Carrying a lower bound's operators from one molecule to another: 4 electrons in 4 orbitals of disilene with its Si1–Si2 bond stretched to 2.95 Å

Disilene (H₄Si₂, SMILES [SiH2]=[SiH2], with its heavy atoms numbered from the left), with its Si1–Si2 bond stretched from 2.20 to 2.95 Å. We keep 4 electrons in 4 localized RHF/def2-SVP orbitals, and freeze the other 28. Filled in the mean field: 1 = σ(Si1–Si2), 2 = sp(Si1) − sp(Si2). Empty: 3 = π*(Si1–Si2), 4 = σ*(Si1–Si2).

Let a_p and b_p remove an up and a down electron from orbital p, and E_pq = a_p†a_q + b_p†b_q. Then H = Σ h_pq E_pq + ½ Σ (pq|rs) (E_pq E_rs − δ_qr E_ps) is defined by these rounded integrals, with h_pq = h_qp and (pq|rs) = (qp|rs) = (rs|pq). Any others are set to zero. That can drop small repulsion integrals. With that and the rounding, this H is only a model of the active space. Energies are in millihartree.
h11 = −1411, h22 = −1175, h33 = −998, h44 = −991, h13 = 63, h24 = −78
(11|11) = 379, (11|22) = 311, (11|33) = 281, (11|44) = 319, (22|22) = 311, (22|33) = 276, (22|44) = 272, (33|33) = 276, (33|44) = 274, (44|44) = 310
(12|12) = 86, (13|13) = 30, (14|14) = 51, (23|23) = 72, (24|24) = 22, (34|34) = 63
(11|13) = −28, (11|24) = 47, (22|13) = 14, (22|24) = 20, (33|13) = 2, (33|24) = 6, (44|13) = −25, (44|24) = 27
(12|14) = 37, (12|23) = 63, (12|34) = −37, (13|24) = −13, (14|23) = 14, (14|34) = −36, (23|34) = −44

E₀ is the lowest energy of this finite-basis H for N↑ = 2 up and N↓ = 2 down electrons. Write u_p = a_p†a_p and d_p = b_p†b_p for the occupations. ⟨H⟩ is linear in the moments, the expectation values of normal-ordered products, which make up the reduced density matrices (RDMs). As H is real, we can take the state to be real, so that a product and its adjoint have the same moment. We also average every state over exchanging up and down, so that ⟨d1⟩ = ⟨u1⟩ and so on. Minimizing ⟨H⟩ over all values of the moments that meet a chosen set of necessary conditions is a semidefinite program, and gives a lower bound (the variational 2-RDM method, or bootstrap).

The N-representability conditions that we impose are:
- Sum rules: ⟨(N↑ − 2)X⟩ = ⟨(N↓ − 2)X⟩ = 0, where X is 1, a_p†a_q or b_p†b_q.
- Box bounds: a product of occupations has a moment between 0 and 1, and any other moment is within ±0.5.
- ⟨A†A⟩ ≥ 0 for each single operator A that is a product of one or two creators or annihilators.
- The square O†O has ⟨O†O⟩ ≥ 0 for every real combination O of the operators in a chosen basis, so that their moment matrix ⟨A†B⟩ is positive semidefinite. It has a block for each way of changing N↑ and N↓, up to exchanging them: a†a (with b†b and 1), a†b, aa, ba, a†a†, a†b†, a and a†. Complete blocks give the P (pair), Q (hole pair) and G (particle–hole) conditions.

This H is small enough to diagonalize, so we do that first. To make a trial state, we take the main kets of the exact lowest state, and optimize and round their amplitudes. This trial state, which we don't normalize, gives an upper bound. In its kets, pq creates the singlet pair a_p†b_q† + a_q†b_p†, and pp creates a_p†b_p†.
ψ = 100|11 22⟩ − 26|11 33⟩ − 8|22 44⟩ − 7|11 24⟩ − 7|13 22⟩ + 6|13 24⟩ + 2|12 34⟩ + 2|13 44⟩ + 2|33 44⟩ + |24 33⟩
Its energy is U ≈ −3437.696, and its correlation energy, counted from its first ket, is 28. The orbitals hold 1.97, 1.86, 0.14 and 0.03 electrons. By the gap we mean U minus the lower bound, and by a gain or loss a rise or fall of the lower bound. We also solve with complete blocks beforehand, and use that bound and E₀ to judge our progress and decide when to stop.

We start with the operators that act only within orbitals {2, 3}:
Block a†a: 1, u2, a2†a3, a3†a2, u3, d2, b2†b3, b3†b2, d3
Block a†b: a2†b2, a2†b3, a3†b2, a3†b3
Block aa: a3a2
Block ba: b2a2, b3a2, b2a3, b3a3
Block a†a†: a2†a3†
Block a†b†: a2†b2†, a2†b3†, a3†b2†, a3†b3†
Block a: a2, a3
Block a†: a2†, a3†
The bound is then −5544.

At each step we look for single operators or small groups that would rule out the current minimizer, and shortlist them, mainly by cheap estimates that use ψ. We try each candidate by solving again, and keep the one that raises the bound most per operator. Those that we show or work through are picked afterwards: the winner, and a sample that favours large gains and violations. Choices are made before rounding, and ties or very near ties are broken arbitrarily. Gains, losses and computed bounds follow from the rounded gaps, so a very small gain or loss shows as zero. Moments, matrix entries, weights and other diagnostics are each rounded from unrounded values, so they can disagree in the last digits, or show as zero when small. Numbers are computed in floating point unless they are called proved. Proved bounds are rounded outwards, and the windows between them come from the printed numbers, as do percentages. By the minimizer we mean the optimal moments, taken near their analytic centre if they aren't unique.

In tables, O combines the new operators, and perhaps some already in the basis, so that its square has a negative average at the minimizer.

Steps 1 to 6, showing only what we keep:
step | gap | add | O | ⟨O†O⟩ | in ψ | gain
1 | 2106 | a2†a1 | a2†a1 + a2†a3 | −0.91 | 0.13 | 311
2 | 1795 | a3†a4 | a3†a4 − 0.6 a2†a1 − 0.6 b3†b2 | −1.1 | 0.36 | 321
3 | 1474 | b1†b4 | b1†b4 − 0.9 a3†a4 | −0.84 | 0.018 | 252
4 | 1222 | b1†b2 | b1†b2 + b1†b4 | −1.0 | 0.02 | 237
5 | 985 | a1†a2 | a1†a2 + b1†b2 | −1.0 | 0.02 | 210
6 | 775 | a4†a3 | a4†a3 − b1†b2 | −0.92 | 0.055 | 153

The dual solution is a certificate: it writes ⟨H⟩ as the bound plus nonnegative terms, such as weighted squares. A term's slack is its value in ψ, so the slacks add up to the gap and show where the bound, or ψ, falls short. In a tight certificate, an operator's square can therefore have a large weight only if the operator nearly annihilates ψ. A certificate's split into squares isn't unique, so squares that we quote in different places can come from different splits.

Step 7. The gap is 622. We try 52 candidates, and show 7.
Slack in each block or other part of the certificate, leaving out any that rounds to zero: box bounds 600, single operators 3, a†a 19.
The off-diagonal moments that lower the minimizer's energy most, relative to ψ, are ⟨d1a2†a4⟩ = −0.5 (−0.07 in ψ; coefficient 188 in ⟨H⟩, counting every term with this moment), ⟨a2†a4⟩ = 0.14 (−0.07 in ψ; coefficient −312 in ⟨H⟩) and ⟨d1a1†a3⟩ = 0.5 (−0.07 in ψ; coefficient −112 in ⟨H⟩).
add | O | ⟨O†O⟩ | in ψ | gain
a1†a3 | a1†a3 + 0.9 d3 | −0.83 | 0.070 | 130
a2†a4 | a2†a4 − 0.9 d3 | −0.83 | 0.071 | 60
b1†b3 | b1†b3 + 0.9 u3 | −0.83 | 0.070 | 130
b3†b4 | a3†a4 + b3†b4 | −0.95 | 0.022 | 124
b4†b3 | a3†a4 + 0.9 b4†b3 | −0.80 | 0.067 | 115
a4†b4 | a2†b2 − a4†b4 | −0.93 | 0.037 | 74
b1a1 | b3a3 + 0.4 b1a1 | −0.20 | 0.22 | 18
We keep a1†a3, which moves an electron from π*(Si1–Si2) to σ(Si1–Si2). Since a1†a3 puts an electron into the nearly full σ(Si1–Si2), it nearly annihilates ψ, and its square averages to only 0.010 there. The new certificate has a1†a3 in the square of a1†a3 + 0.54 d2 − 0.47 u2 + 0.39 d3 + …, with weight 155, and its cross terms with a1†a3 supply −146 of the coefficient −196 of ⟨u2a1†a3⟩ in ⟨H⟩.

Steps 8 to 26, showing only what we keep:
step | gap | add | O | ⟨O†O⟩ | in ψ | gain
8 | 492 | b3†b4 | a3†a4 + b3†b4 | −0.92 | 0.022 | 126
9 | 366 | b2†b4 | a1†a3 − b2†b4 | −1.0 | 0.01 | 81
10 | 285.1 | a1†a4 | a1†a4 + b1†b4 | −0.91 | 0.025 | 51.9
11 | 233.2 | a1†b1†, a4†b4† | a1†b1† + 0.4 a3†b3† + 0.4 a4†b4† | −0.53 | 0.25 | 81.6
12 | 151.6 | u4, b1†b3 | b1†b3 + 0.9 u4 | −0.79 | 0.020 | 77.1
13 | 74.5 | b4†b2 | a1†a3 − 0.5 b4†b2 | −0.26 | 0.21 | 26.7
14 | 47.8 | a2†a4 | a2†a4 + b2†b4 | −0.94 | 0.038 | 22.9
15 | 24.89 | a4†a1 | b1†b4 + 0.2 a4†a1 + 0.1 b3†b2 | −0.030 | 0.018 | 8.17
16 | 16.72 | b3†b1 | a1†a3 − a2†a4 − 0.8 b2†b4 + 0.3 b3†b1 | −0.056 | 0.060 | 4.81
17 | 11.91 | a1†b3 | a1†b3 − 0.7 a2†b2 | −0.058 | 0.0036 | 3.02
18 | 8.89 | b4†b3 | a3†a4 + b3†b4 + 0.5 a4†a3 + 0.5 b4†b3 − 0.2 a2†a3 − 0.2 b2†b3 | −0.014 | 0.045 | 1.22
19 | 7.67 | d1 | a2†a4 + 0.7 d1 − 0.6 d3 + 0.5 u3 − 0.2 b3†b1 − 0.6 | −0.011 | 0.016 | 1.19
20 | 6.48 | a4†a2 | a1†a3 + 0.9 b1†b3 + 0.12 d2 − 0.1 a4†a2 − 0.1 b4†b2 | −0.0084 | 0.0045 | 0.68
21 | 5.80 | b4†b1 | a1†a2 + b1†b2 + 0.9 a1†a4 + 0.9 b1†b4 + 0.12 b4†b1 + 0.1 a4†a1 | −0.0044 | 0.015 | 0.33
22 | 5.47 | b4a4 | b3a3 + 0.9 b4a4 + 0.3 b2a2 | −0.044 | 0.0066 | 0.31
23 | 5.16 | a2†b4 | a2†b4 + 0.8 a3†b3 | −0.018 | 0.0051 | 0.45
24 | 4.71 | b1a1 | b4a4 + 0.8 b3a3 + 0.2 b2a2 + 0.1 b1a1 | −0.012 | 0.0005 | 0.34
25 | 4.37 | a1†b1 | a2†b2 − 0.8 a1†b1 − 0.8 a1†b3 | −0.011 | 0.013 | 0.21
26 | 4.16 | a4†b2 | a1†b3 − a2†b2 + 0.1 a4†b2 | −0.0029 | 0.0065 | 0.19

With 28 operators added, the gap is 3.97. We stop here to keep the program small. The gap misses our target of 3.47 by a factor of about 1.14, so we loosen our targets for the later molecules by that factor. We try removing each operator in turn, and drop 13 that add little. We keep these, with a gap of 4.01:
Block a†a: all but u1, u2, a3†a1, b2†b1 and d4
Block a†b: a1†b1, a1†b3, a2†b2, a2†b4, a3†b3, a4†b2
Block ba: b1a1, b2a2, b3a3, b4a4
Block a†b†: a1†b1†, a2†b2†, a3†b3†, a4†b4†

The sum-of-squares certificate for the conditions that we chose, rounded to rational numbers and verified in exact arithmetic, proves E₀ ≥ −3441.71. These are some of its main squares:
weight | operator | slack
298 | b1†b4 − 0.51 b3†b4 + 0.29 a1†a2 + 0.28 b1†b2 + … | 1.23
135 | d3 + 0.94 d2 + 0.51 a1†a3 − 0.69 + … | 0.81
81 | a2†b2† + 0.81 a1†b1† + 0.27 a3†b3† + 0.11 a4†b4† | 0.18
76 | b2†b3 + 0.66 b1†b2 + 0.65 a2†a3 − 0.57 a1†a4 + … | 0.26
Since b1†b4 puts an electron into the nearly full σ(Si1–Si2), it nearly annihilates ψ, and its square averages to only 0.010 there.
To see why d2 and the constant go together, note that d2|11 22⟩ = |11 22⟩. So this ket of ψ is annihilated by d2 − 1. Its square averages to 0.072 in ψ, against 0.93 for d2 alone.
Note that a2†b2†|11 33⟩ = a3†b3†|11 22⟩. These kets have amplitudes −26 and 100 in ψ, so they cancel in a2†b2† + 0.26 a3†b3†. Its square averages to 0.0013 in ψ, against 0.062 for a2†b2† alone.

With the trial state, we have proved −3441.71 ≤ E₀ ≤ −3437.69, a window of 4.02, or 14% of ψ's correlation energy. Our earlier diagonalization gave E₀ ≈ −3437.78, so the lower bound is off by 3.93 and the upper by 0.09.

The next molecule: The anion C₃H₄N⁻ (SMILES [CH2-]C=C=N, with its heavy atoms numbered from the left), with its C2–C3 bond stretched from 1.39 to 3.15 Å. Bond lengths in Å: C3–N 1.27; C2–H7 1.10. We keep 4 electrons in 4 localized RHF/6-31G orbitals, and freeze the other 26. Filled in the mean field: 1 = sp(C2), 2 = σ(C2–H7). Empty: 3 = σ*(C2–H7), 4 = π*(C3–N). We choose molecules whose active orbitals, when localized, have the same pattern of σ and π bonds, if any. We number each one's orbitals to match the last as well as we can, by their integrals and mean-field density, and carry each operator over by those numbers. H now has these integrals:
h11 = −1478, h22 = −1851, h33 = −1033, h44 = −393, h12 = −160, h13 = −62, h14 = −172, h23 = −174, h24 = 23, h34 = −10
(11|11) = 584, (11|22) = 404, (11|33) = 440, (11|44) = 220, (22|22) = 665, (22|33) = 625, (22|44) = 158, (33|33) = 636, (33|44) = 163, (44|44) = 540
(12|12) = 22, (13|13) = 31, (14|14) = 25, (23|23) = 156, (24|24) = 2, (34|34) = 2
(11|12) = 27, (11|13) = −3, (11|14) = 73, (11|23) = 102, (11|34) = −4, (22|12) = 22, (22|13) = 40, (22|14) = 52, (22|23) = −9, (22|24) = −16, (22|34) = 6, (33|12) = 18, (33|13) = 28, (33|14) = 59, (33|23) = 11, (33|24) = −15, (33|34) = 3, (44|12) = 3, (44|13) = −4, (44|14) = −52, (44|23) = 16, (44|24) = 15, (44|34) = −2
(12|13) = 20, (12|14) = 5, (12|23) = 14, (12|24) = 4, (12|34) = 4, (13|23) = −7, (13|24) = 3, (13|34) = 7, (14|23) = 19, (14|24) = −3, (23|24) = 3, (23|34) = −7

As before, we first diagonalize H, solve with complete blocks, and make a trial state:
ψ = 500|11 22⟩ − 45|11 33⟩ − 13|22 44⟩ − 11|14 22⟩ − 10|22 33⟩ − 8|14 23⟩ − 6|12 33⟩ − 2|12 44⟩ − 2|13 24⟩ − 2|23 44⟩
Its energy is U ≈ −3853.472, and its correlation energy, counted from its first ket, is 16.5. The orbitals hold 2.00, 1.98, 0.02 and 0.00 electrons.

With the same 42 operators, the bound is −3857.74 and the gap is 4.27. This is what removing some of them would lose, for the last H and for this one:
operator | loss before | loss now
a2†a1 | 14.74 | 20.56
a2†a4 | 23.11 | 1.92
a4†a3 | 0.85 | 0.10
d1 | 0.91 | 2.68
b1a1 | 0.41 | 0.51
a3†b3† | 2.55 | 2.20

If a square averages to −v at the minimizer, forcing it up to zero should raise the bound by about kv²/2, where k is its stiffness. A new operator often gains more than that, since it allows other squares too. One extra solve gives the stiffness of every square: 1/k = gᵀ(∇²Φ)⁻¹g, where g is the gradient of that average with respect to the independent moments, and Φ = −μ Σ log det is the interior-point solver's barrier, summed over the blocks and scalar inequalities, at the central path's point with μ = gap/200. These estimates can be a poor guide, so we leave them out at steps where box bounds account for much of the gap.

Step 1. The gap is 4.27. We try 41 candidates, and show 9.
Terms with most slack, taking at most one from each block: the square of d3 + 0.93 d2 − 0.51 u4 − 1.16 + … with weight 584 has 2.1.
add | lowest eigenvector of the enlarged matrix | eigenvalue −v | eigenvector's square in ψ | k | kv²/2 | gain
u1 | 0.6 a2†a1 + 0.5 u1 − 0.3 d2 + 0.3 b1†b4 + … | −0.0031 | 0.0028 | 89000 | 0.43 | 0.55
a3†a1 | 0.5 a2†a1 + 0.5 b2†b4 + 0.4 b1†b3 + 0.05 a3†a1 + … | −0.0016 | 0.0051 | 56000 | 0.07 | 0.11
a1†b4 | 0.8 a1†b4 − 0.5 a1†b1 − 0.1 a2†b4 + 0.08 a2†b2 + … | −0.030 | 0.0002 | 4800 | 2.2 | 2.13
a3a1, a3a2 | 0.8 a3a2 − 0.6 a3a1 | −0.0019 | 0.0021 | 61000 | 0.11 | 0.11
b4a1 | 0.8 b4a4 − 0.5 b4a1 − 0.2 b3a3 − 0.03 b2a2 + … | −0.033 | 0.0006 | 4300 | 2.3 | 2.58
b4a2 | 0.9 b4a4 − 0.2 b3a3 + 0.2 b4a2 + … | −0.0026 | 0.00016 | 99000 | 0.33 | 0.33
b1a4 | 0.8 b4a4 − 0.5 b1a4 − 0.2 b3a3 − 0.03 b2a2 + … | −0.033 | 0.0006 | 4300 | 2.3 | 2.58
a1†b4† | 0.8 a1†b1† + 0.5 a1†b4† + 0.2 a2†b2† + 0.06 a3†b3† + … | −0.032 | 0.0012 | 4500 | 2.3 | 2.37
a4†b1† | 0.8 a1†b1† + 0.5 a4†b1† + 0.2 a2†b2† + 0.06 a3†b3† + … | −0.032 | 0.0012 | 4500 | 2.3 | 2.37
We keep b4a1, which takes a pair from sp(C2) and π*(C3–N).

Step 2. The gap is 1.686. We try 39 candidates, and show 9.
Slack by part: single operators 0.03, a†a 1.32, a†b 0.04, ba 0.18, a†b† 0.12.
Terms with most slack: the square of d2 + 0.86 d3 − 0.57 a2†a3 − 0.85 + … with weight 501 has 0.47; the square of b3a3 + 0.62 b4a4 − 0.27 b4a1 + 0.09 b2a2 + … with weight 211 has 0.17.
add | eigenvector | −v | in ψ | k | kv²/2 | gain
u1 | 0.5 u1 − 0.4 b1†b2 + 0.4 a2†a1 − 0.4 d2 + … | −0.0011 | 0.00078 | 380000 | 0.23 | 0.389
b2†b1 | 0.5 b2†b1 − 0.4 d2 − 0.4 a1†a2 + 0.4 a1†a4 + … | −0.0016 | 0.0012 | 110000 | 0.14 | 0.354
a2†b1 | 0.7 a2†b2 + 0.5 a3†b3 − 0.4 a2†b1 − 0.3 a1†b1 + … | −0.00070 | 0.00087 | 170000 | 0.042 | 0.115
b2a1 | 0.8 b4a4 + 0.5 b3a3 − 0.2 b4a1 − 0.04 b2a1 + … | −0.0016 | 0.0013 | 120000 | 0.15 | 0.353
b2a1, b1a2 | 0.8 b4a4 + 0.5 b3a3 − 0.1 b4a1 + 0.05 b2a2 + … | −0.0033 | 0.0022 | 30000 | 0.16 | 0.495
b2a3 | 0.7 b4a4 − 0.6 b2a3 − 0.3 b4a1 + … | −0.0011 | 0.00040 | 23000 | 0.014 | 0.015
b2a4 | 0.7 b4a4 + 0.5 b3a3 + 0.4 b2a4 − 0.2 b4a1 + … | −0.00050 | 0.00038 | 140000 | 0.018 | 0.067
a2†b1† | 0.8 a1†b1† − 0.5 a2†b1† − 0.4 a2†b2† + 0.05 a4†b4† + … | −0.00091 | 0.00090 | 100000 | 0.041 | 0.093
a3†b4† | 0.9 a1†b1† + 0.4 a2†b2† + 0.07 a3†b3† + 0.012 a3†b4† + … | −0.00013 | 0.00042 | 1500000 | 0.013 | 0.030
We keep u1, which counts the up electrons in sp(C2). Note that d2|11 22⟩ = u1|11 22⟩. So this ket of ψ is annihilated by d2 − u1. Its square averages to 0.010 in ψ, against 1.0 for d2 alone. The new certificate has u1 in the square of a2†a3 − 0.71 u4 − 0.7 u1 + 0.36 d2 + …, with weight 433.

Step 3. The gap is 1.297. We try 38 candidates, and show 13.
(a) The minimizer has ⟨u1d1⟩ = 0.992 (0.997 in ψ). For A = a1†b1†, B = a4†b4†, C = a3†b3† and D = a3†b4†,
⟨A†A⟩ = 1 − 2⟨u1⟩ + ⟨u1d1⟩ = 0.002212
⟨A†B⟩ = ⟨a1†b1†b4a4⟩ = −0.03492, ⟨B†B⟩ = 1 − 2⟨u4⟩ + ⟨u4d4⟩ = 0.993
⟨A†C⟩ = ⟨a1†b1†b3a3⟩ = −0.03060, ⟨B†C⟩ = ⟨a3†b3†b4a4⟩ = 0.001, ⟨C†C⟩ = 1 − 2⟨u3⟩ + ⟨u3d3⟩ = 0.990
⟨A†D⟩ = ⟨a1†b1†b4a3⟩ = −0.0101, ⟨B†D⟩ = −⟨a3†a4⟩ + ⟨d4a3†a4⟩ = 0.000, ⟨C†D⟩ = −⟨a3†a4⟩ + ⟨d3a3†a4⟩ = 0.000, ⟨D†D⟩ = 1 − ⟨u3⟩ − ⟨u4⟩ + ⟨u3d4⟩ = 0.99
So O = A + 0.035B + 0.03C + 0.01D has ⟨O†O⟩ = −0.000062, against 0.00032 in ψ.
Adding a3†b4† would give the enlarged matrix the lowest eigenvalue −0.00012, whose eigenvector's square has stiffness 1700000, which suggests a gain of 0.012. It gains 0.025.
(b) The minimizer has ⟨a1†b2†b4a4⟩ = 0.029 (0.004 in ψ; coefficient −12 in ⟨H⟩), ⟨a1†b1†b4a4⟩ = −0.0349 (−0.026 in ψ; coefficient 50 in ⟨H⟩), ⟨u1d1⟩ = 0.99, ⟨u1d2⟩ = 0.99, ⟨u4d4⟩ = 0.00153 and ⟨d1a1†a2⟩ = 0.00. For O = b4a4 + 0.04 b1a1 − 0.03 b2a1,
⟨O†O⟩ = ⟨u4d4⟩ + 0.0016⟨u1d1⟩ + 0.0009⟨u1d2⟩ + 0.08⟨a1†b1†b4a4⟩ − 0.06⟨a1†b2†b4a4⟩ − 0.0024⟨d1a1†a2⟩ = 0.00153 + 0.00158 + 0.00089 − 0.00279 − 0.00174 + 0.00000 = −0.00053, against 0.00092 in ψ.
Adding b2a1 would give eigenvalue −0.0010 and stiffness 250000, so we expect 0.13. It gains 0.242.
Gains from other candidates: a3†a1 → 0.023; b2†b1 → 0.047; a1†b4, a2†b3 and a3†b2 → 0.116; b1a2 → 0.239; b4a3 → 0.086; a1†b2† → 0.018; a2†b1† → 0.018; a2†b3† → 0.058; a3†b2† → 0.058; a4†b1† → 0.027; a4†b3† → 0.025.
We keep b2a1, which takes a pair from sp(C2) and σ(C2–H7).

With 3 operators added, the gap is 1.055. We stop here, because the gap meets our loosened target of 1.277, and it meets the original one of 1.118 too. Complete blocks would leave 0.458. We try removing each operator in turn, and drop a1†a2, a4†a3, a1†b3, a2†b4 and a4†b2, which add little. The gap is then 1.073.

The sum-of-squares certificate for the conditions that we chose, rounded to rational numbers and verified in exact arithmetic, proves E₀ ≥ −3854.545. These are some of its main squares:
weight | operator | slack
922 | a2†a3 + 0.29 b2†b3 − 0.21 u4 − 0.2 u1 + … | 0.11
315 | b3a3 + 0.09 b2a2 + 0.03 b1a1 + … | 0.08
278 | b2†b3 + 0.49 u1 − 0.3 a1†a3 + 0.3 u4 + … | 0.12
253 | b1†b2 + 0.88 d2 + 0.8 d3 − 0.54 u4 + … | 0.39
Note that b3a3|11 33⟩ = b2a2|11 22⟩. These kets have amplitudes −45 and 500 in ψ, so they cancel in b3a3 + 0.09 b2a2. Its square averages to 0.00070 in ψ, against 0.0087 for b3a3 alone.

With the trial state, we have proved −3854.545 ≤ E₀ ≤ −3853.472, a window of 1.073, or 6.5% of ψ's correlation energy. Our earlier diagonalization gave E₀ ≈ −3853.536, so the lower bound is off by 1.009 and the upper by 0.064.

The next molecule: Carbonyl ylide (C₂H₄O, SMILES C=[O+][CH2-], with its heavy atoms numbered from the left). Bond lengths in Å: C1–O, O–C3 1.28; C3–H7 1.07. We keep 4 electrons in 4 localized RHF/def2-SVP orbitals, and freeze the other 20. Filled in the mean field: 1 = p(C1) − p(C3), 2 = σ(C3–H7). Empty: 3 = σ*(C3–H7), 4 = π*(C1–O–C3). H now has these integrals:
h11 = −1252, h22 = −2048, h33 = −1121, h44 = −1120, h14 = 248, h23 = −120
(11|11) = 374, (11|22) = 328, (11|33) = 323, (11|44) = 383, (22|22) = 712, (22|33) = 647, (22|44) = 333, (33|33) = 643, (33|44) = 333, (44|44) = 447
(12|12) = 23, (13|13) = 13, (14|14) = 133, (23|23) = 152, (24|24) = 18, (34|34) = 13
(11|23) = 61, (22|14) = −134, (22|23) = 12, (33|14) = −129, (44|23) = 68
(12|13) = 14, (12|24) = −20, (12|34) = −14, (13|24) = −13, (13|34) = −13, (14|23) = −38, (24|34) = 13

As before, we first diagonalize H, solve with complete blocks, and make a trial state:
ψ = 100|11 22⟩ − 32|22 44⟩ − 8|11 33⟩ + 3|33 44⟩ − 2|12 34⟩
Its energy is U ≈ −4305.984, and its correlation energy, counted from its first ket, is 58. The orbitals hold 1.81, 1.99, 0.01 and 0.19 electrons.

With the same 40 operators, the bound is −4313.03 and the gap is 7.05. This is what removing some of them would lose, for the last H and for this one:
operator | loss before | loss now
1 | 0.084 | 0.01
a2†a3 | 4.24 | 0.28
a3†a2 | 0.425 | 0.21
a3†a4 | 2.23 | 11.95
u4 | 0.542 | 0.10
b1†b2 | 6.75 | 2.61
b1†b4 | 24.82 | 121.1
a2†b2 | 22.07 | 23.0

Step 1. The gap is 7.05. We try 18 candidates, and show 6.
Terms with most slack: the square of a2†a1 − 0.52 a2†a4 − 0.3 a3†a4 − 0.27 b2†b4 + … with weight 160 has 2.5.
Off the diagonal, the energy is lowered most by ⟨a2†b2†b3a3⟩ = −0.098 (−0.081 in ψ; coefficient 304 in ⟨H⟩), ⟨a1†b1†b4a4⟩ = −0.306 (−0.290 in ψ; coefficient 266 in ⟨H⟩), ⟨a1†b2†b4a3⟩ = 0.07 (0.02 in ψ; coefficient −52 in ⟨H⟩) and ⟨a3†b4†b3a4⟩ = −0.09 (0.00 in ψ; coefficient 26 in ⟨H⟩).
add | eigenvector | −v | in ψ | k | kv²/2 | gain
a4†a3 | 0.7 a4†a3 + 0.7 b4†b3 − 0.04 a2†a1 − 0.03 b3†b4 + … | −0.090 | 0.0072 | 1000 | 4.1 | 2.22
b2†b1 | 0.7 b2†b1 − 0.6 b4†b3 − 0.3 a2†a4 + 0.2 b1†b3 + … | −0.0038 | 0.0070 | 66000 | 0.48 | 0.66
a4†b4 | 0.7 a3†b3 − 0.7 a4†b4 + … | −0.092 | 0.0014 | 1000 | 4.2 | 1.45
b4a3, b3a4 | 0.7 b4a3 + 0.7 b3a4 − 0.06 b2a1 | −0.088 | 0.0025 | 1000 | 3.9 | 1.36
a1†b4† | 0.7 a2†b2† − 0.7 a1†b4† + 0.07 a3†b3† + … | −0.015 | 0.0004 | 8100 | 0.91 | 0.81
a4†b1† | 0.7 a2†b2† − 0.7 a4†b1† + 0.07 a3†b3† + … | −0.015 | 0.0004 | 8100 | 0.91 | 0.81
We keep a4†a3, which moves an electron from σ*(C3–H7) to π*(C1–O–C3).

Step 2. The gap is 4.83. We try 22 candidates, and show 7.
Terms with most slack: the square of a2†a1 − 0.96 a2†a4 + 0.77 a1†a3 − 0.77 a4†a3 + … with weight 157 has 2.9.
add | eigenvector | −v | in ψ | k | kv²/2 | gain
a1†a2 | 0.6 a2†a1 − 0.4 a4†a3 − 0.3 b4†b3 + 0.1 a1†a2 + … | −0.0015 | 0.0055 | 200000 | 0.23 | 0.34
b2†b1 | 0.6 b2†b1 + 0.4 a2†a1 − 0.4 a2†a4 − 0.3 b4†b3 + … | −0.0036 | 0.0055 | 69000 | 0.45 | 0.33
a1†b4, a2†b3, a4†b1 | 0.6 a1†b4 − 0.6 a2†b3 + 0.4 a1†b1 − 0.2 a4†b1 + … | −0.0074 | 0.0039 | 3000 | 0.08 | 0.19
b3a2 | 0.7 b4a1 − 0.7 b3a2 + 0.1 b4a4 + 0.03 b1a1 + … | −0.0033 | 0.00040 | 24000 | 0.13 | 0.09
a1†a4†, a2†a3† | 0.7 a1†a4† − 0.7 a2†a3† | −0.0034 | 0.00036 | 70000 | 0.40 | 0.22
a1†b4† | 0.7 a2†b2† − 0.7 a1†b4† + 0.07 a3†b3† + … | −0.0085 | 0.00052 | 6200 | 0.22 | 0.23
a4†b1† | 0.7 a2†b2† − 0.7 a4†b1† + 0.07 a3†b3† + … | −0.0085 | 0.00052 | 6200 | 0.22 | 0.23
We keep a1†a2, which moves an electron from σ(C3–H7) to p(C1) − p(C3).

Step 3. The gap is 4.49. We try 17 candidates, and show 8.
Slack by part: box bounds 0.01, single operators 0.02, a†a 4.31, a†b 0.06, ba 0.05, a†b† 0.04.
add | eigenvector | −v | in ψ | k | kv²/2 | gain
b2†b1 | 0.6 b2†b1 + 0.5 a2†a1 − 0.4 a2†a4 − 0.3 a4†a3 + … | −0.0021 | 0.0052 | 81000 | 0.18 | 0.11
a1†b4, a2†b3, a3†b2, a4†b1 | 0.7 a2†b3 − 0.7 a1†b4 + 0.3 a4†b1 − 0.1 a3†b2 + … | −0.021 | 0.0024 | 1800 | 0.40 | 0.65
a2†b3, a3†b2, a4†b4 | 0.7 a4†b4 − 0.6 a2†b3 + 0.4 a3†b3 + 0.09 a1†b1 + … | −0.0060 | 0.00025 | 4900 | 0.09 | 0.06
a4†b4 | 0.7 a3†b3 + 0.7 a4†b4 + 0.08 a1†b1 + 0.07 a2†b2 | −0.0031 | <0.00001 | 9700 | 0.05 | 0.01
a4a1, a3a2 | 0.7 a3a2 − 0.7 a4a1 | −0.0022 | 0.00036 | 59000 | 0.14 | 0.04
a1†b4† | 0.7 a2†b2† − 0.7 a1†b4† + 0.07 a3†b3† + … | −0.0087 | 0.00041 | 4600 | 0.17 | 0.13
a3†b2† | 0.7 a1†b1† + 0.6 a3†b2† + 0.2 a4†b4† + … | −0.00074 | 0.00026 | 48000 | 0.01 | 0.00
a4†b1† | 0.7 a2†b2† − 0.7 a4†b1† + 0.07 a3†b3† + … | −0.0087 | 0.00041 | 4600 | 0.17 | 0.13
We keep a1†b4, a2†b3, a3†b2 and a4†b1. Note that a2†b3|11 33⟩ = −a3†b2|11 22⟩. These kets have amplitudes −8 and 100 in ψ, so they cancel in a2†b3 − 0.08 a3†b2. Its square averages to 0.00038 in ψ, against 0.0069 for a2†b3 alone. The new certificate has a3†b2 in the square of a2†b3 + 0.32 a3†b3 + 0.26 a2†b2 − 0.1 a3†b2 + …, with weight 265, and its cross terms with a3†b2 supply 52 of the coefficient 304 of ⟨a2†b2†b3a3⟩ in ⟨H⟩.

Step 4. The gap is 3.84. We try 13 candidates, and show 10.
(a) The minimizer has ⟨a1†a4†a3a2⟩ = 0.0027 (0.0000 in ψ; coefficient −4 in ⟨H⟩) and ⟨u4⟩ = 0.0968 (0.0937 in ψ). For A = a1†a4† and B = a2†a3†,
⟨A†A⟩ = 1 − ⟨u1⟩ − ⟨u4⟩ + ⟨u1u4⟩ = 0
⟨A†B⟩ = ⟨a1†a4†a3a2⟩ = 0.0027, ⟨B†B⟩ = 1 − ⟨u2⟩ − ⟨u3⟩ + ⟨u2u3⟩ = 0
So O = A − B has ⟨O†O⟩ = −0.0054, against 0.00072 in ψ.
Adding a1†a4† and a2†a3† would give eigenvalue −0.0027 and stiffness 160000, so we expect 0.58. They gain 0.51.
(b) The minimizer has ⟨a2†b4†b3a4⟩ = −0.009 (0.000 in ψ; coefficient 52 in ⟨H⟩) and ⟨u4d4⟩ = 0.097 (0.093 in ψ). For A = a4†b4 and B = a2†b3,
⟨A†A⟩ = ⟨u4⟩ − ⟨u4d4⟩ = 0.000
⟨A†B⟩ = −⟨a2†b4†b3a4⟩ = 0.0091, ⟨B†B⟩ = ⟨u3⟩ − ⟨u2d3⟩ = 0.010
So O = A − 0.6B has ⟨O†O⟩ = −0.0073, against 0.0032 in ψ.
Adding a4†b4 would give eigenvalue −0.0089 and stiffness 15000, so we expect 0.59. It gains 0.67.
(c) The minimizer has ⟨a1†b4†b2a2⟩ = 0.009 (0.000 in ψ; coefficient −80 in ⟨H⟩). For A = a4†b1† and B = a2†b2†,
⟨A†A⟩ = 1 − ⟨u1⟩ − ⟨u4⟩ + ⟨u1d4⟩ = 0.000
⟨A†B⟩ = ⟨a1†b4†b2a2⟩ = 0.0093, ⟨B†B⟩ = 1 − 2⟨u2⟩ + ⟨u2d2⟩ = 0.010
So O = A − 0.6B has ⟨O†O⟩ = −0.0076, against 0.0027 in ψ.
Adding a4†b1† would give eigenvalue −0.0089 and stiffness 13000, so we expect 0.51. It gains 0.62.
Gains from other candidates: a3†a1 → 0.15; b2†b1 → 0.50; a4a1 and a3a2 → 0.51; b2a3 → 0.16; b2a3 and b1a4 → 0.47; a1†b4† → 0.62; a3†b2† → 0.12.
We keep a4†b4, which flips the spin in π*(C1–O–C3).

With 7 operators added, the gap is 3.17. We stop here, because the gap meets our loosened target of 3.63, and it meets the original one of 3.18 too. Complete blocks would leave 1.702. We try removing each operator in turn, and drop the constant, a1†a3, a3†a4, a4†a2, d1, b2†b4 and b2a1, which add little. The gap is then 3.26.

The sum-of-squares certificate for the conditions that we chose, rounded to rational numbers and verified in exact arithmetic, proves E₀ ≥ −4309.25. These are some of its main squares:
weight | operator | slack
711 | b2†b3 + 0.32 d3 − 0.31 b1†b4 + 0.3 a2†a3 + … | 0.46
374 | a2†a3 + 0.49 a1†a4 + 0.43 u4 + 0.41 u1 + … | 0.16
208 | u4 + u1 − d2 − 0.98 d3 + … | 0.01
75 | b4a4 − 0.64 b4a1 + 0.32 b1a1 + 0.03 b2a2 | 0.07

With the trial state, we have proved −4309.25 ≤ E₀ ≤ −4305.98, a window of 3.27, or 5.6% of ψ's correlation energy. Our earlier diagonalization gave E₀ ≈ −4306.27, so the lower bound is off by 2.98 and the upper by 0.29.

Here is a summary, with the gap that each H has if we give it the final basis, or complete blocks:
molecule | gap at first | added | dropped | kept | gap then | with the final basis | with complete blocks
1 | 2106 | 28 | 13 | 42 | 4.01 | 31.4 | 1.921
2 | 4.27 | 3 | 5 | 40 | 1.073 | 5.47 | 0.458
3 | 7.05 | 7 | 7 | 40 | 3.26 | 3.26 | 1.702